Delsarte–Yudin and Cohn–Woo three-point bounds for 45 axes on ℝP⁸ with the Gaussian core exp(−2r²)

N = 45 undirected axes in ℝ⁹ act as classical particles. Two at an angle θ have the distance r = sin θ. The energy E sums exp(−2r²) over all 990 pairs, and E₀ is its minimum.

Bounds are rounded outwards (lower ones down, upper ones up). The percentages that pairs and triples leave or close come from the printed bounds.

With t = cos²θ, a pair has f(t) = exp(2t − 2). The zonal polynomials of ℝP⁸ are P₁ = (9t − 1)/8, P₂ = (143t² − 66t + 3)/80, P₃ = (221t³ − 195t² + 39t − 1)/64, P₄ = (969t⁴ − 1292t³ + 510t² − 60t + 1)/128, … By the addition theorem, each structure factor S_k = 1 + (2/45) Σ_pairs P_k(t) is a sum of squares. For h = Σ c_k P_k,
E = 1012.5 c₀ − 22.5 h(1) + Σ_pairs (f − h) + 22.5 Σ_(k≥1) c_k S_k,
so E₀ ≥ 1012.5 c₀ − 22.5 h(1) if h ≤ f and c₁, c₂, … ≥ 0.

Where should h touch f? The uniform moments are ⟨t^j⟩ = 1/9, 1/33, … If S₁ to S_m vanished, a particle's 44 partners would have Σ t^j = 45⟨t^j⟩ − 1 = 4, 4/11, … up to j = m. Rule m, the Gauss or Radau quadrature for these sums, puts w partners at each root t of a polynomial. As f's derivatives are nonnegative, its Hermite interpolant there is an h ≤ f. Each has c_k ≥ 0, and proves E₀ ≥ 22.5 Σ w f. The last column is the rule's own 1 + Σ w P_(m+1)(t), which no real configuration can make negative. All entries are calculated from the unrounded t and w.
m | polynomial | t (w) | f(t) | lower bound | S_(m+1)
1 | 11t − 1 | 1/11 (44) | 0.1623 | 160.697 | 0
The rule for m = 2 is the same. Rule 1 has S₃ = 1.8, S₄ = 0.61, S₅ = 1.1, S₆ = 0.99, S₇ = 0.95, and nothing negative up to k = 12, so by duality those degrees add nothing.

The tangent at t = 0.1 is, to 6 decimals,
h = 0.165299 + 0.330598(t − 0.1)
= 0.132239 + 0.330598t
= 0.168972 + 0.293865 P₁.
Here f − h = (t − 0.1)² f⁽²⁾(ξ)/2 ≥ 0, h(1) = 0.462837 and E₀ ≥ 160.67.

Rule 1 needs equiangular axes with Σ_z (x·z)(z·y) = 5 x·y. Among the 43 triangles on a pair, positive minus negative products of cosines would number 3/√t = 9.9499, so 26.475 would be positive, which isn't an integer. About one particle, each of its partners would see others at azimuthal cosines 0.232 (×26.475), −0.432 (×16.525), so (from the unrounded values) their structure factors on S⁷ would start 0, 0, 0, 0, 2.05, 1.64.

For three distinct particles x, y, z let u = x·y, v = x·z, p = y·z − uv and q = (1 − u²)(1 − v²). The zonal polynomials of the azimuths about x become Q₀ = 1, Q₁ = p, Q₂ = (8p² − q)/7, Q₃ = (10p³ − 3pq)/7, Q₄ = (40p⁴ − 20p²q + q²)/21, Q₅ = (56p⁵ − 40p³q + 5pq²)/21, … Averaged over triples, for i, j of the parity of k, M_k[i, j] = 43⟨u^i v^j Q_k⟩ + ⟨u^(i+j) (1 − u²)^k⟩ is positive semidefinite, by the same addition theorem, and the Gram determinant requires q ≥ p². A semidefinite program adds this up to total degree D, and interval arithmetic verifies its bound (D = 20 lost precision and is left out).
D | moments | nearest shells t (w) with w > 0.06, uncertified | lower bound | seconds
8 | 14 | 0.09 (44) | no gain | 0.2
12 | 33 | 0.09 (44) | no gain | 0.5
16 | 63 | 0.09 (44) | no gain | 1.3

The best of 1000 numerical descents has, numerically, 2 kinds of site (25 + 20). Its pairs lie at t = 0.05670 (×200), 0.05710 (×100), 0.07205 (×30), 0.08898 (×300), 0.10778 (×200), 0.13380 (×60), 0.14512 (×100), where f = 0.1516, 0.1517, 0.1563, 0.1617, 0.1679, 0.1769, 0.1809 (at the unrounded t). Its verified energy gives 160.697 ≤ E₀ ≤ 160.967. Random positions average 174.57, so the correlation energy (the amount that the upper bound saves) is 13.60. Pairs alone leave 2.0% of the correlation energy. Triples close 0% of that at D = 8, 0% at D = 12 and 0% at D = 16, leaving 2.0%.